Effective mass along ∇z from the ground state's density, in a tetragonal lattice with space group P4/mnc

In the infinite continuum, H = −∇² + (∇²√ρ)/√ρ has ground state √ρ, where

ρ = 1 − 0.35 C₁ − 0.25 C₂ + 0.2 C₃
C₁ = cos x cos y
C₂ = cos x cos z + cos y cos z
C₃ = sin 2x sin y − sin x sin 2y

The coordinates are the phases of the reciprocal basis vectors, in which ∇² = ∂x² + ∂y² + 1.5∂z². For small k along ∇z the lowest band is φ|k|². Bound φ = m/m*, which is also a mean-field condensate's superfluid fraction at this density.

Bounds are rounded outwards (lower ones down, upper ones up). Percentages come from the printed numbers.

For periodic u, the state √ρ exp(iκ(z + u)) has energy κ²J, where J = ⟨ρ|∇(z + u)|²⟩ is a mean over the cell. The best u is exact to order κ², so φ = min J/1.5. Subdividing the cell proves 0.14 ≤ ρ ≤ 1.49, so φ ≥ 0.14. By Cauchy–Schwarz, any conserved current also gives a lower bound. A uniform one gives φ ≥ 1/⟨1/ρ⟩ ≥ 0.87, and straight streamlines (Leggett) the mean of each line's harmonic mean, φ ≥ 0.95. At fixed z, ρ averages to 1, so no u(z) improves on φ ≤ 1.

Any u has a residual r = ∇·ρ∇(z + u), and correcting it would lower J by exactly ⟨r (−∇·ρ∇)⁻¹ r⟩. Replacing ρ there by its extremes puts the minimum between J − R/0.14 and J − R/1.49, where R = ⟨r (−∇²)⁻¹ r⟩. These six waves are needed, with −∇²f = tf:

wave | t | mean square
f₁ = cos x sin z + cos y sin z | 2.5 | 1/2
f₂ = sin 2z | 6 | 1/2
f₃ = cos 2x cos y sin z + cos x cos 2y sin z | 6.5 | 1/4
f₄ = cos x cos y sin 2z | 8 | 1/8
f₅ = cos 2x sin 2z + cos 2y sin 2z | 10 | 1/2
f₆ = sin 3x sin y sin z − sin x sin 3y sin z | 11.5 | 1/4

∇z·∇C₁ = 0, ∇z·∇C₂ = −1.5 f₁ and ∇z·∇C₃ = 0. So u = 0 has r = 0.375 f₁ and R = 0.375²×(1/2)/2.5 ≈ 0.02813, giving 0.866 ≤ φ ≤ 0.988, which gains nothing from below. Next vary u in f₁.

−∇·(C₁∇f₁) = (3/4) f₁ + (7/4) f₃
−∇·(C₂∇f₁) = (3/2) f₂ + 4 f₄ + (5/4) f₅
−∇·(C₃∇f₁) = (9/4) f₆

With coefficient c₁, J = 1.5 − 0.375 c₁ + 1.11875 c₁². Near its minimum, u = 0.17 f₁ has J ≈ 1.46858 and
r = −0.005375 f₁ + 0.06375 f₂ + 0.104125 f₃ + 0.17 f₄ + 0.053125 f₅ − 0.0765 f₆.
Then R ≈ 0.001481 (its largest parts being 30% from f₄, 28% from f₃ and 23% from f₂), so 0.9720 ≤ φ ≤ 0.9784. The best u has the symmetry of ∇z·∇ρ, and all such waves up to a cutoff give:

symmetrized waves in u | J/1.5 ≤ | φ ≥ | φ ≤ | width/(1 − φ) | time
1 with t ≤ 2.5 | 0.9791 | 0.9722 | 0.9785 | 28% | 0.9 ms
3 with t ≤ 6.5 | 0.9786 | 0.9738 | 0.9781 | 19% | 5 ms
7 with t ≤ 11 | 0.97781 | 0.97674 | 0.97771 | 4.3% | 16 ms
16 with t ≤ 21.5 | 0.97761 | 0.97748 | 0.97760 | 0.54% | 1 ms
36 with t ≤ 33.5 | 0.977585 | 0.977560 | 0.977582 | 0.098% | 7 ms
81 with t ≤ 56 | 0.9775787 | 0.9775768 | 0.9775785 | 0.0076% | 14 ms
180 with t ≤ 95 | 0.97757818 | 0.97757809 | 0.97757817 | 0.00036% | 8 ms

So 1.02293609 ≤ m*/m ≤ 1.02293619. Second order in ρ − 1 gives 1 − 0.02813/1.5, which is provably too high, by about 16% of 1 − φ. Along ∇x, φ lies in [0.9659, 0.9660], so that direction is heavier.

Changing the modulation gives:

ρ | second order | certified φ
1 − 0.175 C₁ − 0.125 C₂ + 0.1 C₃ | 0.9953 | [0.9949, 0.9950]
1 + 0.175 C₁ + 0.125 C₂ − 0.1 C₃ | 0.9953 | [0.9955, 0.9956]
1 − 0.25 C₂ + 0.2 C₃ | 0.9813 | [0.9806, 0.9807]
1 − 0.35 C₁ + 0.2 C₃ | 1 | 1
1 − 0.35 C₁ − 0.25 C₂ | 0.9813 | [0.9776, 0.9777]